Foreseeing from small pieces where a 2-RDM bound needs help: 8 electrons in 7 orbitals of the molecule C=C(N)CC

The molecule C₄H₉N (SMILES C=C(N)CC, with its heavy atoms numbered from the left). Bond lengths in Å: C1–C2 1.33; C2–N 1.39; C2–C4 1.50. We keep 8 electrons in 7 localized RHF/6-31G orbitals, and freeze the other 32. Filled in the mean field: 1 = σ(C2–N), 2 = σ(C2–C4), 3 = sp(N), 4 = π(C1–C2). Empty: 5 = π*(C1–C2), 6 = σ*(C2–C4), 7 = σ*(C2–N).

H = Σ h_pq E_pq + ½ Σ (pq|rs)(E_pq E_rs − δ_qr E_ps), where E_pq = a_p†a_q + b_p†b_q, and a and b annihilate up and down electrons. Our bounds are for this finite model, defined by these rounded integrals, with h_pq = h_qp, (pq|rs) = (qp|rs) = (rs|pq) and all others zero. Repulsion integrals under 15 were replaced by their mean field. All energies are in millihartree.
h11 = −4193, h22 = −3491, h33 = −3197, h44 = −2711, h55 = −2685, h66 = −2504, h77 = −3085, h12 = −133, h13 = −100, h14 = 7, h16 = −55, h17 = −41, h23 = −6, h24 = 2, h26 = −434, h27 = −115, h34 = 194, h35 = 40, h37 = 43, h45 = 529, h56 = 3, h57 = 17, h67 = −22
(11|11) = 768, (11|22) = 402, (11|33) = 539, (11|44) = 347, (11|55) = 424, (11|66) = 405, (11|77) = 697, (22|22) = 701, (22|33) = 275, (22|44) = 354, (22|55) = 415, (22|66) = 642, (22|77) = 435, (33|33) = 660, (33|44) = 254, (33|55) = 310, (33|66) = 273, (33|77) = 512, (44|44) = 454, (44|55) = 453, (44|66) = 352, (44|77) = 369, (55|55) = 495, (55|66) = 414, (55|77) = 451, (66|66) = 638, (66|77) = 441, (77|77) = 691
(13|13) = 47, (15|15) = 18, (16|16) = 15, (17|17) = 169, (24|24) = 15, (25|25) = 25, (26|26) = 155, (27|27) = 21, (35|35) = 36, (37|37) = 27, (45|45) = 130, (56|56) = 23, (57|57) = 28, (67|67) = 25
(11|12) = 16, (11|17) = −46, (11|26) = 96, (11|27) = 34, (11|34) = −32, (11|35) = −30, (11|37) = −22, (11|45) = −108, (22|16) = 28, (22|17) = 89, (22|26) = 15, (22|34) = −24, (22|35) = 29, (22|45) = −112, (33|13) = 36, (33|17) = −124, (33|26) = 41, (33|27) = 24, (33|35) = −96, (33|45) = −54, (33|67) = 15, (44|17) = 66, (44|26) = 72, (44|35) = 43, (44|67) = −19, (55|17) = 76, (55|26) = 97, (55|35) = 37, (55|45) = −35, (66|16) = 21, (66|17) = 93, (66|34) = −23, (66|35) = 29, (66|45) = −109, (77|26) = 113, (77|27) = 23, (77|34) = −29, (77|35) = −23, (77|37) = −18, (77|45) = −115
(13|37) = −25, (13|57) = 21, (14|57) = −16, (15|57) = 19, (16|67) = 17, (17|26) = 40, (17|35) = 54, (17|45) = −35, (24|25) = −19, (24|56) = −17, (25|46) = −15, (25|56) = 23, (26|45) = −40, (27|67) = 20, (34|45) = 28, (46|56) = −15, (47|57) = −17

We want to raise a lower bound on the energy E of the lowest singlet. In a large molecule, trying every condition would be too slow. Can small pieces of it, as in the method of increments, tell us which to add? The variational 2-RDM (two-electron reduced density matrix) lower bound, or bootstrap, is a semidefinite program. Its unknowns are the one- and two-body moments (expectation values), and it minimizes ⟨H⟩ under conditions that the true state meets. The moments that it finds, the minimizer, need not be those of any state. They can be taken real, and averaged over spin rotations. We start with the sum rules ⟨N⟩ = 8, ⟨E_pq N⟩ = 8⟨E_pq⟩ and ⟨S²⟩ = 0, and with ⟨O†O⟩ ≥ 0 for every O that removes two electrons (the P condition), adds two (Q) or moves one (G). At each step we try several further conditions, and keep the cheapest that gains at least two thirds as much as the best.

For orbital 1, say, α1 = a1†a1, β1 = b1†b1, α1′ = 1 − α1, n1 = E11, m1 = 2 − n1, S1 is its spin, and z1, s1 and d1 project on zero, single and double occupation. A configuration lists the number of electrons in each orbital. The upper bound comes from a truncated configuration-interaction (CI) trial state, here multireference CISD (up to two electrons moved from 2222000 or 2220200), at −16102.193. Its main configurations, with their weights rounded down, are 2222000 95.2%, 2220200 2.7%, 2022020 0.58%, 0222002 0.47%, 1212101 0.30%, 2121110 0.17%. We build several such states with the help of full CI, which is affordable here, and pick one with a small error. Full CI also guides the search, by showing how much is left to gain. Numbers are computed in floating point unless they are called proved. Proved bounds are rounded outwards. Unproved energies and gains can be off by 1 in their last digit, as we round them so that they add up. Working uses the printed numbers, an expectation value given without working uses the unrounded moments, and a 0 may be a small number rounded.

We group each empty orbital with the filled one with which it has the largest exchange integral (pq|pq), which gives {1,7}, {2,6}, {3} and {4,5}. A piece is a few of these groups, with the other orbitals frozen at their mean-field occupations. P, Q and G are exact for two electrons or two holes, so the error starts with pairs of groups. We compare them with the lowest singlet of each such piece that has two to four empty orbitals.
piece | filled orbitals | largest integral that excites both | gap
{1,2,6,7} | σ(C2–N) and σ(C2–C4) | (17|26) = 40 | 0.465
{1,4,5,7} | σ(C2–N) and π(C1–C2) | (17|45) = −35 | 0.728
{2,4,5,6} | σ(C2–C4) and π(C1–C2) | (26|45) = −40 | 2.043
If these errors simply added, the whole bound's would be 3.236.

Step 1. P, Q and G give −16107.061, which leaves a gap of 4.868. We show a few of the moments, rounded, in units of 10⁻⁵. We mostly pick ones that differ a lot from the trial state's, or that a test below depends on.
moment | meaning | trial state | minimizer
z2 | σ(C2–C4) empty | 625 | 835
m1n7 | holes in σ(C2–N) times electrons in σ*(C2–N) | 2439 | 2858
m2m4 | holes in σ(C2–C4) times holes in π(C1–C2) | 268 | 1075
m2n7 | holes in σ(C2–C4) times electrons in σ*(C2–N) | 106 | 654
m4n6 | holes in π(C1–C2) times electrons in σ*(C2–C4) | 269 | 1040
E62² | a pair from σ(C2–C4) to σ*(C2–C4) | −15407 | −17061
E42E65 | electrons from σ(C2–C4) to π(C1–C2) and from π*(C1–C2) to σ*(C2–C4) | 2069 | 2964
Against the trial state, the minimizer changes the terms of H that move no electrons by +7.75. Among the others, it saves most on moving a pair from σ(C2–C4) to σ*(C2–C4) (−2.56), then a pair from π(C1–C2) to π*(C1–C2) (−1.43), then two electrons from σ(C2–C4) and π(C1–C2) to π*(C1–C2) and σ*(C2–C4) (−1.02).
With K = n5 + n6 + n7 electrons excited, ⟨K(K − 1)⟩/⟨K⟩ would be 1 for double excitations alone. It is 1.03 in the trial state and 1.39 in the minimizer, whose excitations come in larger bunches.

To find the numbered tests, we scan thousands of simple inequalities at the minimizer, and pick a few that it breaks, favouring short ones with a large estimated gain.

(1) An odd number of electrons in σ(C2–N), σ(C2–C4) and σ*(C2–N) leaves a net spin. With Y = m1 + m2 − n7 − 1 and T = S1 + S2 + S7, Y + 2Tz is odd, so its square is at least 1, and averaging over rotations gives 3Y² + 4T² ≥ 3.
⟨Y²⟩ = ⟨1 − m1 − m2 + 3 n7 + 2 z1 + 2 z2 + 2 d7 + 2 m1m2 − 2 m1n7 − 2 m2n7⟩ = 100000 − 1683 − 1783 + 3(1741) + 2(591) + 2(835) + 2(626) + 2(261) − 2(2858) − 2(654) = 99359
⟨T²⟩ = ⟨¾ s1 + ¾ s2 + ¾ s7 + 2 S1·S2 + 2 S1·S7 + 2 S2·S7⟩ = ¾(500) + ¾(112) + ¾(488) + 2(−4) + 2(−361) + 2(−6) = 83
⟨3Y² + 4T² − 3⟩ = 3(99359) + 4(83) − 300000 = −1591, which is impossible. The trial state gives 584.

Erdahl's T2 condition is ⟨O†O + OO†⟩ ≥ 0 for any sum O of products of a creator followed by two annihilators. The three-body terms cancel.
(2) This tests the amplitude for moving two electrons from σ(C2–C4) and π*(C1–C2) to π(C1–C2) and σ*(C2–C4) with the T2 operators u = b2†a2a6 and v = b4†a2a5, writing (u,v) for ⟨u†v + vu†⟩.
(u,u) = ⟨α2β2′α6 + α2′β2α6′⟩ = ⟨½ m2 − z2 + ⅔ S2·S6⟩ = ½(1783) − 835 + ⅔(−85) ≈ −0.2, which is already impossible
(v,v) = ⟨α2β4′α5 + α2′β4α5′⟩ = ⟨½ m2 − ¼ m2m4 − ¼ m2n5 + ¼ m4n5 + ⅓ S2·S4 + ⅓ S2·S5 + ⅓ S4·S5⟩ = ½(1783) − ¼(1075) − ¼(1072) + ¼(12677) + ⅓(−67) + ⅓(85) + ⅓(−89) ≈ 3500
(u,v) = ⟨−a6†b4†b2a5⟩ = ⟨−⅓ E42E65 − ⅙ E62E45⟩ = −⅓(2964) − ⅙(−1762) ≈ −694
For O = 6u + v, (O,O) = 36(−0.2) + 3500 + 12(−694) ≈ −4835, which is impossible. The trial state gives 740.

T1 is like T2, but for products of three annihilators. Braces limit O to some orbitals. Doublet or quartet limits O to that spin. We can ask that a few orbitals have a positive reduced density matrix, with only the electron numbers and spins that the other orbitals can complete. Its higher moments are new unknowns, shared with any other condition on those orbitals.
A condition's cost is its number of Lagrange multipliers: one for an equation or inequality, and r(r + 1)/2 for each spin block with r rows, which makes 3724 for P, Q and G. Its gain is the rise in the bound when we add it and solve again. Its gain in its piece is defined in the same way, for the piece made of its own orbitals, with the conditions kept so far that lie there.
condition | cost | gain in its piece | gain
T1 on {1,2,6,7} | 220 | 0.446 | 0.451
T1 on {1,4,5,7} | 220 | 0.695 | 0.102
quartet T2 on {1,4,5,7} | 300 | 0.695 | 0.227
quartet T2 on {2,4,5,6} | 300 | 2.013 | 1.667
density matrix of {1,2,6,7} | 902 | 0.465 | 0.783
density matrix of {2,4,5,6} | 902 | 2.043 | 2.062
We keep quartet T2 on {2,4,5,6}, and the gap falls to 3.201.

Step 2. The unit is now 10⁻⁴.
moment | meaning | trial state | minimizer
m1n7 | holes in σ(C2–N) times electrons in σ*(C2–N) | 244 | 288
m2n7 | holes in σ(C2–C4) times electrons in σ*(C2–N) | 11 | 55
n5n7 | electrons in π*(C1–C2) times electrons in σ*(C2–N) | 47 | 98
n6n7 | electrons in σ*(C2–C4) times electrons in σ*(C2–N) | 7 | 65
E51E73 | electrons from σ(C2–N) to π*(C1–C2) and from sp(N) to σ*(C2–N) | 496 | 601
⟨K(K − 1)⟩/⟨K⟩ is 1.33, against 1.03 in the trial state.

The negative eigenvalues of the whole T1 matrix, over spin orbitals, add up to −527 in those units, with most weight on products of the orbitals 256 (8%), 456 (6%), 137 (6%) and 246 (6%). Those of T2 add up to −3001, led by 5†17 (3%), 1†45 (3%), 4†45 (2%) and 6†17 (2%).

(3) An odd number of electrons in σ(C2–N), sp(N) and σ*(C2–N) leaves a net spin. With Y = m1 + m3 − n7 − 1 and T = S1 − S3 + S7, Y + 2Tz is odd, so 3Y² + 4T² ≥ 3.
⟨Y²⟩ = ⟨1 − m1 − m3 + 3 n7 + 2 z1 + 2 z3 + 2 d7 + 2 m1m3 − 2 m1n7 − 2 m3n7⟩ = 10000 − 169 − 84 + 3(175) + 2(61) + 2(17) + 2(62) + 2(39) − 2(288) − 2(65) = 9924
⟨T²⟩ = ⟨¾ s1 + ¾ s3 + ¾ s7 − 2 S1·S3 + 2 S1·S7 − 2 S3·S7⟩ = ¾(48) + ¾(50) + ¾(50) − 2(−1) + 2(−35) − 2(1) = 41
⟨3Y² + 4T² − 3⟩ = 3(9924) + 4(41) − 30000 = −64, which is impossible. The trial state gives 28.8.

(4) This tests the amplitude for moving two electrons from sp(N) and π*(C1–C2) to σ(C2–N) and σ*(C2–N) with the T2 operators u = a5†a1a7, v = b7†b3a7 and w = b7†b4a7.
(u,u) = ⟨α1α5′α7 + α1′α5α7′⟩ = ⟨½ n7 + ¼ m1n5 − ¼ m1n7 − ¼ n5n7 − ⅓ S1·S5 + ⅓ S1·S7 − ⅓ S5·S7⟩ = ½(175) + ¼(78) − ¼(288) − ¼(98) − ⅓(3) + ⅓(−35) − ⅓(−2) = −1.5, which is already impossible
(v,v) = ⟨β3α7β7′ + β3′α7′β7⟩ = ⟨½ n7 − d7 − ⅔ S3·S7⟩ = ½(175) − 62 − ⅔(1) ≈ 24.8
(w,w) = ⟨β4α7β7′ + β4′α7′β7⟩ = ⟨½ n7 − d7 − ⅔ S4·S7⟩ = ½(175) − 62 − ⅔(0) = 25.5
(u,v) = ⟨a1†b7†b3a5⟩ = ⟨⅙ E13E75 + ⅓ E73E15⟩ = ⅙(−27) + ⅓(−25) ≈ −12.8
(u,w) = ⟨a1†b7†b4a5⟩ = ⟨⅙ E14E75 + ⅓ E74E15⟩ = ⅙(9) + ⅓(7) ≈ 3.8
(v,w) = ⟨b4†b3α7 − b4†b3β7⟩ = ⟨⅙ E43n7 + ⅓ E73E47⟩ = ⅙(8) + ⅓(7) ≈ 3.7
For O = 6u + 3v − w, (O,O) = 36(−1.5) + 9(24.8) + 25.5 + 36(−12.8) − 12(3.8) − 6(3.7) ≈ −334, which is impossible. The trial state gives 136.

T2′ extends T2 by letting each of its two squares add its own single annihilators, on any of the same orbitals, to O.
condition | cost | gain in its piece | gain
T1 on {1,2,6,7} | 220 | 0.446 | 0.266
T1 on {2,4,5,6} | 220 | 0.000 | 0.067
quartet T2 on {1,4,5,7} | 300 | 0.695 | 0.190
T1 on {2,3,4,5,6} | 875 | 0.024 | 0.342
density matrix of {1,2,6,7} | 902 | 0.465 | 0.554
density matrix of {1,4,5,7} | 902 | 0.728 | 0.442
density matrix of {2,4,5,6} | 902 | 0.030 | 0.395
quartet T2 on {2,3,4,5,6} | 1275 | 0.055 | 0.415
T2′ on {2,4,5,6} | 2928 | 0.030 | 0.111
We keep the density matrix of {1,2,6,7}, and the gap falls to 2.647.

Step 3.
moment | meaning | trial state | minimizer
m1n7 | holes in σ(C2–N) times electrons in σ*(C2–N) | 244 | 279
m3n5 | holes in sp(N) times electrons in π*(C1–C2) | 79 | 132
n5n7 | electrons in π*(C1–C2) times electrons in σ*(C2–N) | 47 | 95
E71² | a pair from σ(C2–N) to σ*(C2–N) | −1387 | −1444
E51E73 | electrons from σ(C2–N) to π*(C1–C2) and from sp(N) to σ*(C2–N) | 496 | 577
⟨K(K − 1)⟩/⟨K⟩ is 1.23, against 1.03 in the trial state.

(5) This tests the amplitude for moving two electrons from sp(N) and π*(C1–C2) to σ(C2–N) and σ*(C2–N) with the T2 operators u = a5†a1a7, v = b1†a1b3 and w = b4†a1b1.
(u,u) = ⟨α1α5′α7 + α1′α5α7′⟩ = ⟨½ n7 + ¼ m1n5 − ¼ m1n7 − ¼ n5n7 − ⅓ S1·S5 + ⅓ S1·S7 − ⅓ S5·S7⟩ = ½(172) + ¼(73) − ¼(279) − ¼(95) − ⅓(2) + ⅓(−36) − ⅓(−2) = −1.25, which is already impossible
(v,v) = ⟨α1β1′β3 + α1′β1β3′⟩ = ⟨½ m1 − z1 − ⅔ S1·S3⟩ = ½(166) − 57 − ⅔(−1) ≈ 26.7
(w,w) = ⟨α1β1β4′ + α1′β1′β4⟩ = ⟨½ m4 + z1 − ½ m1m4⟩ = ½(620) + 57 − ½(40) = 347
(u,v) = ⟨a7†b1†b3a5⟩ = ⟨⅓ E13E75 + ⅙ E73E15⟩ = ⅓(−27) + ⅙(−23) ≈ −12.8
(u,w) = ⟨a7†b4†b1a5⟩ = ⟨⅓ E41E75 + ⅙ E71E45⟩ = ⅓(143) + ⅙(−135) ≈ 25.2
(v,w) = 0
For O = 14u + 5v − w, (O,O) = 196(−1.25) + 25(26.7) + 347 + 140(−12.8) − 28(25.2) − 10(0) ≈ −1728, which is impossible. The trial state gives 674.

From here on, if no candidate gains much, we also try T2′ on one or two pieces of three groups, which we pick by an estimate on the whole molecule.
condition | cost | gain in its piece | gain
quartet T2 on {1,2,6,7} | 300 | 0.000 | 0.000
density matrix of {1,4,5,7} | 902 | 0.728 | 0.468
quartet T2 on {1,3,4,5,7} | 1275 | 0.595 | 0.442
T2′ on {1,4,5,7} | 2928 | 0.728 | 0.324
T2′ on {2,4,5,6} | 2928 | 0.030 | 0.095
quartet T2 on {1,2,4,5,6,7} | 4095 | 0.605 | 0.538
We keep the density matrix of {1,4,5,7}, and the gap falls to 2.179.

Step 4.
moment | meaning | trial state | minimizer
m3 | holes in sp(N) | 61 | 85
m1n7 | holes in σ(C2–N) times electrons in σ*(C2–N) | 244 | 267
n5n6 | electrons in π*(C1–C2) times electrons in σ*(C2–C4) | 27 | 66
n5n7 | electrons in π*(C1–C2) times electrons in σ*(C2–N) | 47 | 74
E71E53 | electrons from σ(C2–N) to σ*(C2–N) and from sp(N) to π*(C1–C2) | −1071 | −1165
Against the trial state, the minimizer changes the terms of H that move no electrons by +5.19. Among the others, it saves most on moving two electrons from σ(C2–N) and sp(N) to π*(C1–C2) and σ*(C2–N) (−1.02), then two electrons from σ(C2–C4) and π(C1–C2) to π*(C1–C2) and σ*(C2–C4) (−0.75), then a pair from σ(C2–N) to σ*(C2–N) (−0.69).
⟨K(K − 1)⟩/⟨K⟩ is 1.19, against 1.03 in the trial state.

The negative eigenvalues of T1 add up to −213, led by 456 (10%), 256 (10%), 367 (8%) and 246 (7%). Those of T2 add up to −1346, led by 4†45 (3%), 2†45 (3%), 5†26 (3%) and 4†35 (3%).

(6) This tests the amplitude for moving two electrons from sp(N) and π*(C1–C2) to σ(C2–N) and σ*(C2–N) with the T2 operators u = b5†a1a7, v = b7†a3a7 and w = b3†a1a2.
(u,u) = ⟨α1β5′α7 + α1′β5α7′⟩ = ⟨½ n7 + ¼ m1n5 − ¼ m1n7 − ¼ n5n7 + ⅓ S1·S5 + ⅓ S1·S7 + ⅓ S5·S7⟩ = 2
(v,v) = ⟨α3α7β7′ + α3′α7′β7⟩ = ⟨½ n7 − d7 + ⅔ S3·S7⟩ = 29
(w,w) = ⟨α1α2β3′ + α1′α2′β3⟩ = ⟨½ m3 + ¼ m1m2 − ¼ m1m3 − ¼ m2m3 + ⅓ S1·S2 + ⅓ S1·S3 + ⅓ S2·S3⟩ = 28
(u,v) = ⟨−a1†b7†b5a3⟩ = ⟨−⅓ E13E75 − ⅙ E73E15⟩ = 11
(u,w) = ⟨−a7†b3†b5a2⟩ = ⟨−⅙ E32E75 − ⅓ E72E35⟩ = 4
(v,w) = 0
For O = 7u − 2v − w, (O,O) = 49(2) + 4(29) + 28 − 28(11) − 14(4) + 4(0) = −122, which is impossible. The trial state gives 93.

condition | cost | gain in its piece | gain
quartet T2 on {1,4,5,7} | 300 | 0.000 | 0.000
T1 on {1,2,3,6,7} | 875 | 0.001 | 0.049
T1 on {1,3,4,5,7} | 875 | 0.085 | 0.093
density matrix of {2,4,5,6} | 902 | 0.030 | 0.442
T2′ on {1,2,6,7} | 2928 | 0.000 | 0.000
quartet T2 on {1,2,4,5,6,7} | 4095 | 0.133 | 0.179
T2′ on {1,2,4,5,6,7} | 30201 | 0.337 | 0.584
We keep the density matrix of {2,4,5,6}, and the gap falls to 1.737.

At two of the four steps, a condition with the largest gain in its piece also gained most in the whole. These four additions cost 3006. Leaving out each addition in turn would lose 0.000, 0.701, 0.447 and 0.442. So quartet T2 on {2,4,5,6} could now be dropped. For comparison, P, Q and G would leave 1.553 with all of T1 at a cost of 6958, or 0.793 with all of T2′ at a cost of 74781.

For the conditions that we kept, the Lagrange multipliers write H as a constant plus terms with nonnegative expectation values (a sum-of-squares certificate, too long to print). Rounding them and the trial state, checking in exact arithmetic and rounding the result outwards proves −16103.932 ≤ E ≤ −16102.193.
Evaluating the certificate in the trial state shows where the remaining gap is, rounded so as to add up: 0.081 in P, 0.375 in Q, 0.971 in G, 0.092 in the density matrix of {1,2,6,7}, 0.106 in the density matrix of {1,4,5,7} and 0.112 in the density matrix of {2,4,5,6}. The other condition has under 0.001. Full CI gives −16102.897, so 0.704 of the gap is the trial state's own error.